A waveguide of width 3 with three bulges

x | 0 | 4 | 6 | 10 | 13 | 19 | 22 | 24 | 30 | 32 | 34
ceiling | 3 | 6 | 5 | 6 | 6 | 4 | 1 | 1 | 2 | 5 | 3
floor | 0 | 0 | 0 | 0 | 0 | 0 | 0 | 0 | 0 | 0 | 0

Two hard walls run straight between these heights, and level beyond them. Bound the eigenvalues λₙ of −∇² below the continuum.

Bounds are rounded outwards (lower ones down, upper ones up), and all levels with the potential V are rounded down. Gaps and percentages come from the printed numbers.

The continuum's edge is π²/9 = 1.096623. A cross-section of width w costs at least V = π²/w², so the lowest level of −f″ + Vf is a lower bound. Trial states f(x) times the local transverse ground state instead see W = V + (π²(a² + ab + b²)/3 + (a − b)²/4)/w², where a and b are the floor's and ceiling's slopes. So every level of −f″ + Wf is an upper bound (Born–Huang).

x | w | a, b | Ww²
0 to 4 | 3 to 6 | 0, 3/4 | 19π²/16 + 9/64 = 11.86
4 to 6 | 6 to 5 | 0, −1/2 | 13π²/12 + 1/16 = 10.75
6 to 10 | 5 to 6 | 0, 1/4 | 49π²/48 + 1/64 = 10.09
10 to 13 | 6 | 0, 0 | π² = 9.870
13 to 19 | 6 to 4 | 0, −1/3 | 28π²/27 + 1/36 = 10.26
19 to 22 | 4 to 1 | 0, −1 | 4π²/3 + 1/4 = 13.41
22 to 24 | 1 | 0, 0 | π² = 9.870
24 to 30 | 1 to 2 | 0, 1/6 | 109π²/108 + 1/144 = 9.968
30 to 32 | 2 to 5 | 0, 3/2 | 7π²/4 + 9/16 = 17.83
32 to 34 | 5 to 3 | 0, −1 | 4π²/3 + 1/4 = 13.41

At the energy edge − κ², the solution that decays on the left starts with f′/f = κ. By Sturm, a level lies lower exactly if f has a node or ends with f′/f < −κ. In unit steps, integrate with each step's least V at κ = 0.88, and with its largest W at κ = 0.86. The integration carries unrounded values.

to x | w there | least V | f′/f | largest W | f′/f
1 | 15/4 | 0.702 | 0.683 | 1.318 | 0.962
2 | 9/2 | 0.487 | 0.510 | 0.843 | 0.755
3 | 21/4 | 0.358 | 0.362 | 0.586 | 0.568
4 | 6 | 0.274 | 0.229 | 0.430 | 0.412
5 | 11/2 | 0.274 | 0.146 | 0.356 | 0.290
6 | 5 | 0.326 | 0.131 | 0.430 | 0.282
7 | 21/4 | 0.358 | 0.147 | 0.404 | 0.257
8 | 11/2 | 0.326 | 0.132 | 0.366 | 0.212
9 | 23/4 | 0.299 | 0.095 | 0.334 | 0.155
10 | 6 | 0.274 | 0.042 | 0.305 | 0.088
11 | 6 | 0.274 | −0.006 | 0.274 | 0.003
12 | 6 | 0.274 | −0.055 | 0.274 | −0.082
13 | 6 | 0.274 | −0.110 | 0.274 | −0.183
14 | 17/3 | 0.274 | −0.179 | 0.320 | −0.271
15 | 16/3 | 0.307 | −0.237 | 0.361 | −0.366
16 | 5 | 0.347 | −0.278 | 0.411 | −0.491
17 | 14/3 | 0.395 | −0.284 | 0.471 | −0.722
18 | 13/3 | 0.453 | −0.217 | 0.547 | −1.693
19 | 4 | 0.526 | −0.034 | 0.641 | node
20 | 3 | 0.617 | 0.243 | 1.490 | –
21 | 2 | 1.097 | 0.723 | 3.352 | –
22 | 1 | 2.467 | 1.413 | 13.409 | –
23 | 1 | 9.870 | 3.085 | 9.870 | –
24 | 1 | 9.870 | 3.090 | 9.870 | –
25 | 7/6 | 7.251 | 2.634 | 9.968 | –
26 | 4/3 | 5.552 | 2.290 | 7.323 | –
27 | 3/2 | 4.386 | 2.021 | 5.607 | –
28 | 5/3 | 3.553 | 1.803 | 4.430 | –
29 | 11/6 | 2.936 | 1.624 | 3.588 | –
30 | 2 | 2.467 | 1.473 | 2.966 | –
31 | 7/2 | 0.806 | 0.832 | 4.459 | –
32 | 5 | 0.395 | 0.498 | 1.456 | –
33 | 4 | 0.395 | 0.383 | 0.838 | –
34 | 3 | 0.617 | 0.483 | 1.490 | –

The first ends above −0.88 with no node, so no level is below 0.3222. The second has a node, so λ₁ ≤ 0.3571. These and finer steps give these levels, where with V only the first is a bound:

step | levels with V | with W
1 | 0.3241, 0.4168, 0.5427, 0.7090, 0.7566, 0.8885, 1.0773 | 0.3558, 0.4989, 0.6434, 0.8336, 1.0563
1/4 | 0.3328, 0.4363, 0.5644, 0.7377, 0.8516, 0.9276 | 0.3467, 0.4763, 0.6126, 0.7963, 1.0077
1/32 | 0.3354, 0.4425, 0.5715, 0.7468, 0.8864, 0.9399 | 0.3441, 0.4700, 0.6047, 0.7866, 0.9945, 1.096385

Cutting off a lead 1.5 widths down with a Robin wall of coefficient κ leaves a tail that costs at least its threshold minus κ². So λₙ is at least the smaller of that and the cut region's n-th level, which finite elements bound by Lehmann–Goerisch. The same functions, with tails that decay at the rate κ, give upper bounds. Binding is the edge minus the upper bound.

n | κ | lower | upper | binding/edge | gap/binding
1 | 0.8689 | 0.341419 | 0.341420 | 68.9% | 0.00013%
2 | 0.7981 | 0.459389 | 0.459390 | 58.1% | 0.00016%
3 | 0.709 | 0.593729 | 0.593730 | 45.9% | 0.00020%
4 | 0.5681 | 0.773758 | 0.773759 | 29.4% | 0.00031%
5 | 0.3511 | 0.973269 | 0.973272 | 11.2% | 0.0024%
6 | 0.2795 | 1.01844 | 1.01846 | 7.13% | 0.026%

Neumann cuts at x = 0 and 34 leave level 7 at or above 1.148, so exactly six levels lie below the edge. Of the binding energies of the first six, in steps of 1/32, V gives 101%, 103%, 104%, 108%, 170% and 201%, and W gives 100%, 98%, 98%, 96%, 83% and 0.3%.